How strongly is ¹¹⁵In⁺–⁴⁰Ar bound?

Let ρ = r/(3.3 Å) > 0 be the scaled separation in ¹¹⁵In⁺–⁴⁰Ar, and u = 1/ρ. At rotational quantum number J, in cm⁻¹,

H = −B d²/dρ² + BJ(J + 1)u² + V, B = 0.05221, V = −1263u⁴ + 4123u⁶ − 15825u⁸ + 21085u¹⁰ − 11154u¹² + 2162u¹⁴.

B belongs to the reduced mass 29.65 daltons. V was fitted to counterpoise-corrected CCSD(T) energies in a diffuse triple-zeta basis from 2.8 to 7.1 Å (rms error 0.04% of the depth), so its coefficients are not the true long-range constants. The rounded numbers define H, whose continuum starts at 0.

Bound the lowest energy E at J = 0, and find the highest J at which H has a negative eigenvalue. All claims are about this model, not about experiment.

Bounds, including the tabulated min U and any figure marked "at least" or "at most", are rounded outwards (lower ones down, upper ones up). The percentages below come from the printed numbers.

V is lowest at u = 0.9910 (r = 3.330 Å), so E ≥ −873.58. The harmonic quantum there is 62.05. For any W(u), H = B(−d/dρ + W)(d/dρ + W) + U at J = 0, with U = V − 0.05221(W² + u² dW/du), so E ≥ min U. The wall 2162u¹⁴ keeps U bounded below only if W has degree at most 7, with a top coefficient of at most 204 in size. With a constant and one power, the bounds and their slack (the distance to the best upper bound below, −842.86690) are:

W | min U | slack/zero-point energy (30.7)
128 − 130u | −867 | 79%
128 − 130u² | −861 | 59%
127 − 132u³ | −854 | 36%
127.3 − 134u⁴ | −847.1 | 14%
95 − 101u⁵ | −849.0 | 20%
66 − 70u⁶ | −854 | 36%
46 − 48.9u⁷ | −858 | 49%

The best of these has U ≈ −846.078 + 518.217u⁴ + 27.985u⁵ + 4123.000u⁶ − 16762.483u⁸ + 21085.000u¹⁰ − 11154.000u¹² + 2162.000u¹⁴, with minima −846.08 at u = 0 and −847.07 at u = 0.99. Each row below adds the power for which the search found the highest bound (the time is for its last solution alone):

added | W | min U | slack | time
u | 120.32 + 22.3u − 149.8u⁴ | −845.2 | 7.6% | 300 ms
u⁶ | −0.074036 + 247.01371u − 331.00497u⁴ + 76.20463u⁶ | −842.86762 | 0.0023% | 600 ms

From above, ρ^601 exp(−592.6ρ) has ⟨uⁿ⟩ = 1185.2ⁿ(1202 − n)!/1202!. Its kinetic energy is 15.2663 and ⟨V⟩ = −1199.8364 + 3836.7572 − 14473.6779 + 19017.2320 − 9954.0452 + 1915.4866, so E ≤ −842.817. With the same exponential, Ritz's method gives −842.86665 with ρ^600 to ρ^603 and −842.86690 with ρ^598 to ρ^607. The dissociation energy of ¹¹⁵In⁺–⁴⁰Ar thus lies in [842.86690, 842.86762] cm⁻¹, at least 96.4% of the well's depth. The harmonic level, min V plus half the quantum or −842.555, is too high by at least 0.31.

Rotation unbinds the pair once 0.05221J(J + 1) + U/u² ≥ 0 everywhere. With W = 0, V/u² ≥ −941.325, which rules out J ≥ 134. With W = 129.9u − 164u⁴,

U/u² ≈ −887.7741 − 1263.0000u² + 2258.7717u³ + 4123.0000u⁴ − 17229.2402u⁶ + 21085.0000u⁸ − 11154.0000u¹⁰ + 2162.0000u¹² ≥ −920.7814,

and 0.05221·133·134 = 930.48662 rules out J ≥ 133. At J = 132, 60 powers of ρ give an energy of at most −0.751. So the last bound rotational level of ¹¹⁵In⁺–⁴⁰Ar has J = 132.

Gaps and ratios use the printed bounds unless stated. Intermediate decimals and uncertified values are each rounded from full precision, but the harmonic level uses the printed min V and quantum. The final lower bound is that of the W with 4 adjustable terms.